Consistent marginals for a spin-(½, 1, ½, ½) Heisenberg strip with four sites and one triangle per cell

Each cell n ∈ ℤ has spins aₙ, bₙ, cₙ and dₙ of lengths ½, 1, ½ and ½ (ħ = 1), and

H = Σₙ [0.5 (aₙ·bₙ + aₙ·cₙ + bₙ·cₙ) + cₙ·dₙ + 0.75 dₙ·dₙ₊₁].

Bound the ground-state energy per cell, e, by requiring a cluster's density matrix to look translation invariant.

Gaps and percentages come from the printed, rounded numbers.

On the consecutive sites c₁, d₁, a₂, b₂, c₂, d₂, a₃ (written c₁…a₃), sharing each term equally among its copies gives

K = (1/2) (a₂·b₂ + a₂·c₂ + b₂·c₂ + c₁·d₁ + c₂·d₂) + (3/4) d₁·d₂,

whose translates add up to H. The lowest sectors of K begin at −1.5819 for total spin 0 (9 multiplets), −1.5819 for 1 (19) and −1.091 for 2 (15). So e ≥ −1.5819 (bounds are verified and rounded outwards). Averaged over translations, the true state has the same reduced density matrix (marginal) on c₁d₁a₂ and c₂d₂a₃, and minimizing ⟨K⟩ under that condition raises the bound to −1.5707. To see what matters, each row below requires one more operator to have the same mean on all its copies in the cluster. Each was picked for its gain and simplicity, from up to 13 tried at that step.

operator | copies' means in the previous optimal density matrix | e ≥ | part of the full gain so far
cₙ·dₙ | −0.42, −0.28 | −1.5707 | 100%

The multipliers of these conditions add terms that cancel between translates. Rounded, they give the certificate

K′ = 0.5 a₂·b₂ + 0.5 a₂·c₂ + 0.5 b₂·c₂ + 0.3 c₁·d₁ + 0.7 c₂·d₂ + 0.75 d₁·d₂.

The cluster also holds a₃, which this operator leaves free but the sectors count. The lowest sectors of K′ begin at −1.5714 for total spin 0, −1.5714 for 1 and −1.121 for 2. So e ≥ −1.5714. The last row's −1.5707 uses the multipliers before rounding, in a separate certificate.

Matrix-product states of bond dimension χ give e ≤ −1.354 (χ = 2), −1.416 (χ = 4), −1.427 (χ = 8), −1.432 (χ = 16) and −1.433 (χ = 32). The best product state found has −0.812, so the correlation energy is about 0.621. The table's three lower bounds impose no condition, equal means for the terms of H, and equal marginals. The gap from the third to −1.433 is given relative to the correlation energy.

best cluster tried of each length | states | no condition | terms of H | marginals | gap | time
d₁…d₂ | 48 | −1.636 | −1.636 | −1.636 | 33% | 0.07 s
c₁…d₂ | 96 | −1.5819 | −1.5707 | −1.5707 | 22% | 0.07 s
c₁…a₃ | 192 | −1.5819 | −1.5707 | −1.5707 | 22% | 0.09 s
a₁…d₂ | 576 | −1.5707 | −1.5707 | −1.5707 | 22% | 0.1 s
d₁…d₃ | 1152 | −1.511 | −1.483 | −1.473 | 6.4% | 0.3 s
c₁…d₃ | 2304 | −1.545 | −1.483 | −1.469 | 5.8% | 0.8 s
c₁…a₄ | 4608 | −1.545 | −1.483 | −1.466 | 5.3% | 4 s

Hence −1.466 ≤ e ≤ −1.433. The lower bound comes from the marginals on c₁…a₄, by a separate certificate that is not printed. On c₁…a₄, operators outside H close 34% of the gap left at −1.483.

uncertified mean | optimum on 7 spins | on 11 | trial state
aₙ·bₙ | −1.000 | −0.999 | −1.000
aₙ·cₙ | 0.206 | 0.172 | 0.158
bₙ·cₙ | −0.825 | −0.692 | −0.630
cₙ·dₙ | −0.327 | −0.454 | −0.490
dₙ·dₙ₊₁ | −0.579 | −0.336 | −0.276

The optimum has entropy 1.59 bits on c₁…a₃ but 2.62 on c₁d₁a₂, a drop that no translation-invariant state can have. On c₁…a₄ the drop is 0.88 bits.

With coefficient g on O = dₙ·dₙ₊₁, equal marginals within c₁…a₄ and freshly optimized trial states with χ ≤ 16 give:

g | e ≥ | e ≤ | product state | gap | ⟨O⟩ at the optimum | in the trial state
0.375 | −1.360 | −1.348 | −0.719 | 1.9% | −0.218 | −0.168
0.75 | −1.466 | −1.432 | −0.812 | 5.5% | −0.336 | −0.275
1.125 | −1.604 | −1.549 | −0.906 | 8.6% | −0.396 | −0.340
1.5 | −1.759 | −1.683 | −1.000 | 11% | −0.428 | −0.375
2.25 | −2.094 | −1.979 | −1.187 | 15% | −0.461 | −0.407